Two electrons in an elliptic quantum dot

Two electrons in a trap with frequencies 1 and 2 have the relative Hamiltonian H = p² + ¼[x² + 4y²] + λ/r on ℝ², in oscillator units, with λ = 4. E₁ ≤ E₂ ≤ … are its singlet levels that are even in x and even in y.

Bounds, including ρ, are rounded outwards (lower ones down, upper ones up). Gaps come from the printed numbers.

At λ = 0, the levels (i + ½) + 2(j + ½), with i even and j even, begin with 1.5 at (0, 0), 3.5 at (2, 0), 5.5 at (0, 2), 5.5 at (4, 0), 7.5 at (2, 2), 7.5 at (6, 0) and 9.5 at (0, 4). The tangent 4/r ≥ 6/2.05 − 2r²/2.05³ takes 0.9286 off each squared trap frequency, leaving modes 0.2672 and 1.7525. So E₁ ≥ 3.936 from 2.9268 + 0.5 × 0.2672 + 0.5 × 1.7525 and E₂ ≥ 4.471 from 2.9268 + 2.5 × 0.2672 + 0.5 × 1.7525.

Trial functions are rᵏ cos lθ exp(−0.35r²), with θ the angle from the x axis and |l| ≤ k ≤ D, where the two lowest powers of l = 0 enter only as 1 + λr to keep ⟨H²⟩ finite. H sends rᵏ to (l² − k²)rᵏ⁻² + λrᵏ⁻¹ + (1.4k + 1.4)rᵏ + (0.51 − 0.75 cos²θ)rᵏ⁺², and between l = 0, 2 and 4, cos²θ has diagonal 1/2, 1/2, 1/2 and couplings √(1/8) and 1/4.

Levels rise with λ, and if Eₙ₊₁ ≥ ρ, a state with mean η < ρ and variance σ² proves Eₙ ≥ η − σ²/(ρ − η). So start from E₇ ≥ 9.5, and raise λ while the Ritz value of E₆ (D = 28) stays under that.
λ | Ritz values just below η | η − σ²/(ρ − η) | from here on
3.2 | 5.73, 7.08, 7.91, 8.77 | 9.4684 − (4.9×10⁻¹¹)/(9.5 − 9.4684) | E₆ ≥ 9.468
4 | 4.70, 6.19, 7.47, 8.34 | 9.0858 − (1.1×10⁻¹¹)/(9.468 − 9.0858) | E₅ ≥ 9.085
4 | 4.70, 6.19, 7.47 | 8.3368 − (1.5×10⁻¹²)/(9.085 − 8.3368) | E₄ ≥ 8.336

At λ = 4, take ρ = 8.336. On the lowest three Ritz vectors, each negative eigenvalue μ of H − ρ against (H − ρ)² gives one of Lehmann's lower bounds ρ + 1/μ, from E₃ down. E₁'s gap is relative to its Coulomb shift 3.20.
D | functions | E₃ | E₂ | E₁ | σ² for E₁ | gap | time
4 | 8 | [6.52, 7.91] | [5.03, 6.38] | [4.55, 4.73] | 0.11 | 5.6% | 7 ms
6 | 15 | [6.99, 7.57] | [6.09, 6.22] | [4.6960, 4.7004] | 0.012 | 0.14% | 10 ms
8 | 24 | [7.34, 7.49] | [6.182, 6.194] | [4.69860, 4.69888] | 0.00095 | 0.0088% | 10 ms
12 | 48 | [7.4634, 7.4653] | [6.191132, 6.191201] | [4.69878557, 4.69878649] | 3.3×10⁻⁶ | 2.9×10⁻⁵% | 20 ms
16 | 80 | [7.465165, 7.465176] | [6.19119039, 6.19119065] | [4.698786285, 4.698786289] | 8.2×10⁻⁹ | 1.3×10⁻⁷% | 40 ms
Neither 3.5 nor 4.471 could have served as Temple's ρ for E₁. E₁'s trial state has weights 0.6725, 0.2996, 0.0262, 0.0016 in l = 0, 2, 4, 6, and under 0.0001 in each other l.